Order of two Bloch levels at Γ in a hexagonal lattice with plane group p3m1

A particle in the infinite continuum has H = −∇² + V, with

V = −0.6 C₁ − 0.2 C₂
C₁ = sin x − sin y − sin(x − y)
C₂ = sin(3x − 2y) − sin(3x − y) + sin(2x − 3y) − sin(2x + y) − sin(x − 3y) + sin(x + 2y)

The coordinates are the phases bᵢ·r of the cell's reciprocal basis, so ∇² = ∂x² + ∂x∂y + ∂y², with energies in units of ħ²b₁²/2m. Reciprocal vectors G = (h, j) have integer entries, and |G|² = h² + hj + j².

At Bloch vector k = (0, 0), sector A is even under (x, y) → (−x + y, y) and (−x + y, −x). Sector B is odd under (−x + y, y) and (−y, −x). Bound their lowest levels, E_A and E_B, and Δ = E_B − E_A.

Bounds and percentage ranges are rounded outwards (lower limits down, upper ones up). Percentages, and bounds on Δ for this V, come from the printed numbers.

Term by term V ≥ −(0.6×3 + 0.2×6) = −3, and subdividing the cell proves V ≥ v = −1.52.

Sector A has symmetrized waves of kinetic energy 0, 1, 1, …, of which ten are needed.

function | kinetic energy t | mean square
f₁ = 1 | 0 | 1
f₂ = cos x + cos y + cos(x − y) | 1 | 3/2
f₃ = sin x − sin y − sin(x − y) | 1 | 3/2
f₄ = cos(2x − y) + cos(x − 2y) + cos(x + y) | 3 | 3/2
f₅ = cos 2x + cos 2y + cos(2x − 2y) | 4 | 3/2
f₆ = cos(3x − 2y) + cos(3x − y) + cos(2x − 3y) + cos(2x + y) + cos(x − 3y) + cos(x + 2y) | 7 | 3
f₇ = sin(3x − 2y) − sin(3x − y) + sin(2x − 3y) − sin(2x + y) − sin(x − 3y) + sin(x + 2y) | 7 | 3
f₈ = cos 3x + cos 3y + cos(3x − 3y) | 9 | 3/2
f₉ = cos(4x − 2y) + cos(2x − 4y) + cos(2x + 2y) | 12 | 3/2
f₁₀ = cos(4x − 3y) + cos(4x − y) + cos(3x − 4y) + cos(3x + y) + cos(x − 4y) + cos(x + 3y) | 13 | 3

C₁f₁ = f₃
C₂f₁ = f₇
Vf₁ = −0.6 f₃ − 0.2 f₇
C₁f₃ = (3/2) f₁ − f₂ + f₄ − (1/2) f₅
C₂f₃ = −f₄ + f₅ + (1/2) f₆ − f₈ − f₉ + (1/2) f₁₀
Vf₃ = −0.9 f₁ + 0.6 f₂ − 0.4 f₄ + 0.1 f₅ − 0.1 f₆ + 0.2 f₈ + 0.2 f₉ − 0.1 f₁₀

So f₁ has energy θ = 0, and squared couplings (after normalization) w₃ = 0.6²×(3/2) = 0.54 and w₇ = 0.2²×3 = 0.12. Orthogonal to f₁ and f₃, H ≥ t + v ≥ 1 − 1.52 = −0.52. So E = −0.85 is a lower bound if the Schur complement of H − E on f₁ and f₃ is nonnegative. Each other function lowers that by at most the product of its couplings over t + v − E, which leaves [[a, b], [b, c]], with
a = 0.85 − 0.12/6.33 ≥ 0.831
c = 2.775 − 0.54/0.33 − 0.24/2.33 − 0.015/3.33 − 0.03/6.33 − 0.06/8.33 − 0.06/11.33 − 0.03/12.33 ≥ 1.011
b = −0.9
As a > 0 and ac ≥ b², E_A ≥ −0.85. From above, f₁ + u f₃ has energy (−1.8 u + 1.5 u²)/(1 + 1.5 u²), and u = 0.43 gives E_A ≤ −0.38.

Sector B starts at t = 3, 7, 7, …, of which nine are needed.

function | t | mean square
g₁ = sin(2x − y) − sin(x − 2y) − sin(x + y) | 3 | 3/2
g₂ = cos(3x − 2y) − cos(3x − y) − cos(2x − 3y) + cos(2x + y) + cos(x − 3y) − cos(x + 2y) | 7 | 3
g₃ = sin(3x − 2y) + sin(3x − y) − sin(2x − 3y) − sin(2x + y) − sin(x − 3y) − sin(x + 2y) | 7 | 3
g₄ = sin(4x − 2y) − sin(2x − 4y) − sin(2x + 2y) | 12 | 3/2
g₅ = cos(4x − 3y) − cos(4x − y) − cos(3x − 4y) + cos(3x + y) + cos(x − 4y) − cos(x + 3y) | 13 | 3
g₆ = sin(4x − 3y) + sin(4x − y) − sin(3x − 4y) − sin(3x + y) − sin(x − 4y) − sin(x + 3y) | 13 | 3
g₇ = cos(5x − 3y) − cos(5x − 2y) − cos(3x − 5y) + cos(3x + 2y) + cos(2x − 5y) − cos(2x + 3y) | 19 | 3
g₈ = sin(6x − 3y) − sin(3x − 6y) − sin(3x + 3y) | 27 | 3/2
g₉ = sin(6x − 4y) + sin(6x − 2y) − sin(4x − 6y) − sin(4x + 2y) − sin(2x − 6y) − sin(2x + 4y) | 28 | 3

C₁g₁ = (1/2) g₂
C₂g₁ = (1/2) g₂ − (1/2) g₅ − (1/2) g₇
Vg₁ = −0.4 g₂ + 0.1 g₅ + 0.1 g₇
C₁g₂ = g₁ − (1/2) g₃ + g₄ − (1/2) g₆
C₂g₂ = g₁ − g₃ + g₄ − g₈ + (1/2) g₉
Vg₂ = −0.8 g₁ + 0.5 g₃ − 0.8 g₄ + 0.3 g₆ + 0.2 g₈ − 0.1 g₉

Here θ = 3, and w₂ = 0.4²×2 = 0.32, w₅ = 0.1²×2 = 0.02 and w₇ = 0.1²×2 = 0.02. Keeping g₁ and g₂, with E = 2.914 below 7 − 1.52:
a = 0.086 − 0.02/8.566 − 0.02/14.566 ≥ 0.0822
c = 8.172 − 0.5/2.566 − 0.64/7.566 − 0.18/8.566 − 0.04/22.566 − 0.02/23.566 ≥ 7.8689
b = −0.8
As a > 0 and ac ≥ b², E_B ≥ 2.914. From above, g₁ + u g₂ has energy (3 − 1.6 u + 14 u²)/(1 + 2 u²), and u = 0.098 gives E_B ≤ 2.922.

So far 3.294 ≤ Δ ≤ 3.772, which already puts A lower. Now let P project on a sector's n functions of least kinetic energy, listed above or not. Ritz's upper bound ignores the rest. Schur's lower bound keeps the couplings to them, but lowers V to −1.52 among them. Aronszajn's lowers W = V + 1.52 ≥ 0 to WP(PWP)⁻¹PW, and also bounds the second level, which Temple's inequality needs.

sector | n | Ritz (upper) | Schur | Aronszajn | Temple | (upper − best lower)/splitting | time
A | 1 | 0.00 | −1.05 | −0.83 | no bound | 24% | 3 ms
A | 3 | −0.449 | −0.494 | −0.490 | −0.616 | 1.2% | 3 ms
A | 8 | −0.4752 | −0.4793 | −0.4791 | −0.5090 | 0.11% | 3 ms
A | 19 | −0.4787633 | −0.4787684 | −0.4787683 | −0.4788790 | 0.00015% | 3 ms
B | 1 | 3.00 | 2.87 | 2.88 | 2.85 | 3.5% | 2 ms
B | 3 | 2.9204 | 2.9154 | 2.9156 | 2.9065 | 0.14% | 2 ms
B | 8 | 2.916128 | 2.916088 | 2.916088 | 2.915875 | 0.0012% | 2 ms

Hence 3.3948513 ≤ Δ ≤ 3.3948963, and A is lower. Among all the levels at this k (uncertified), E_A is band 1.

First-order perturbation theory gives Δ = 3. Second order gives 0 − 0.54/1 − 0.12/7 ≈ −0.55714 for A, which is provably too low, by about 2.3% of |Δ|. For B it gives 3 − 0.32/4 − 0.02/10 − 0.02/16 ≈ 2.91675, which is provably too high, by 0.018% to 0.020% of |Δ|.

With λV in place of V, the two unrounded second-order sums predict Δ ≈ 3 + 0.4739 λ².

λ | predicted | certified Δ
−1 | 3.47 | [3.39, 3.40]
0.25 | 3.03 | [3.02, 3.03]
0.5 | 3.12 | [3.11, 3.12]
1 | 3.47 | [3.39, 3.40]
2 | 4.90 | [4.07, 4.08]
4 | 10.6 | [5.14, 5.15]